Anticommutation bounds for the Kitaev–Ising model on a 10-site fragment of the honeycomb lattice

With Pauli matrices X, Y, Z on 10 sites, H is the sum of
−ZᵢZⱼ − 3XᵢXⱼ on i–j = 1–3, 4–6, 8–9
−ZᵢZⱼ − 3YᵢYⱼ on i–j = 2–3, 4–5, 7–9, 8–10
−4ZᵢZⱼ on i–j = 3–4, 5–7, 6–8
Bound its lowest eigenvalue E₀.

Bounds, including those on the stars' eigenvalues, are rounded outwards (lower ones down, upper ones up). Percentages come from the printed bounds.

The 17 terms alone give E₀ ≥ −7×1 − 7×3 − 3×4 = −40. If strings P anticommute in pairs, (Σ cP)² = Σ c². Split H into such groups, and add up their minima:
  −3X₁X₃ − 3Y₂Y₃ ≥ −√18
  −3X₄X₆ − 3Y₄Y₅ − 4Z₃Z₄ ≥ −√34
  −3X₈X₉ − 3Y₈Y₁₀ − 4Z₆Z₈ ≥ −√34
  −3Y₇Y₉ − 4Z₅Z₇ ≥ −5
  the 7 terms left, one by one, ≥ −7
So E₀ ≥ −7×1 − √18 − 2×√34 − 5 ≥ −27.905.

Halving some terms between two groups does better:
  −Z₁Z₃ − 1.5Y₂Y₃ ≥ −√3.25
  −1.5X₁X₃ − Z₂Z₃ ≥ −√3.25
  −1.5X₁X₃ − 1.5Y₂Y₃ − 2Z₃Z₄ ≥ −√8.5
  −Z₄Z₆ − 1.5Y₄Y₅ ≥ −√3.25
  −1.5X₄X₆ − Z₄Z₅ ≥ −√3.25
  −1.5X₄X₆ − 1.5Y₄Y₅ − 2Z₃Z₄ ≥ −√8.5
  −Z₈Z₉ ≥ −1
  −3X₈X₉ − 3Y₈Y₁₀ − 4Z₆Z₈ ≥ −√34
  −Z₇Z₉ ≥ −1
  −3Y₇Y₉ − 4Z₅Z₇ ≥ −5
  −Z₈Z₁₀ ≥ −1
So E₀ ≥ −4×√3.25 − 2×√8.5 − 3×1 − √34 − 5 ≥ −26.874.

Or split H into stars, each with half of each of one site's bonds. Their lowest eigenvalues are at least −2 for {1,2,10}, −3.779 for {3,4,8}, −3.001 for {5,6,7} and −2.68 for {9}, so E₀ ≥ −29.02.

From above, take a stabilizer state with Z₁Z₃ = Z₄Z₆ = Z₈Z₉ = Z₂Z₃ = Z₄Z₅ = Z₇Z₉ = Z₈Z₁₀ = Z₃Z₄ = Z₅Z₇ = +1. Then Z₆Z₈ = Z₄Z₆·Z₈Z₉·Z₄Z₅·Z₇Z₉·Z₅Z₇ = +1. The other 7 terms average 0, as each anticommutes with one of these (X₁X₃ with Z₂Z₃, X₄X₆ with Z₄Z₅, X₈X₉ with Z₇Z₉, Y₂Y₃ with Z₁Z₃, Y₄Y₅ with Z₄Z₆, Y₇Y₉ with Z₈Z₉, Y₈Y₁₀ with Z₈Z₉). So E₀ ≤ −3×4 − 7×1 = −19.

Diagonalization certifies −24.26675 ≤ E₀ ≤ −24.26674. Relative to that upper bound, the groups are 11% off, the stars 20% and the stabilizer state 22%. A moment bound minimizes ⟨H⟩ requiring only ⟨O†O⟩ ≥ 0, for O in the span of 1 and:
  the 30 single Paulis (69 moments after symmetry): no gain over −40
  the 17 terms, knowing only which anticommute (Lovász): E₀ ≥ −25.926, 6.8% off
  the terms, with their true products (132 moments): E₀ ≥ −25.926, 6.8% off
  + all strings on a site or bond (373 moments, 0.1 s): E₀ ≥ −24.793, 2.2% off
  + products of touching terms (724 moments, 0.4 s): E₀ ≥ −24.337, 0.29% off
  + products of any two terms (1846 moments, 4 s): E₀ ≥ −24.26682, <0.001% off

Uncertified means of each type of term:
term | Lovász | last relaxation | a ground state
ZZ on 1–3, 4–6, 8–9 | 0.815 | 0.772 | 0.772
XX | 0.536 | 0.449 | 0.449
ZZ on 2–3, 4–5, 7–9, … | 0.856 | 0.870 | 0.870
YY | 0.569 | 0.513 | 0.513
ZZ on 3–4, 5–7, 6–8 | 0.701 | 0.689 | 0.689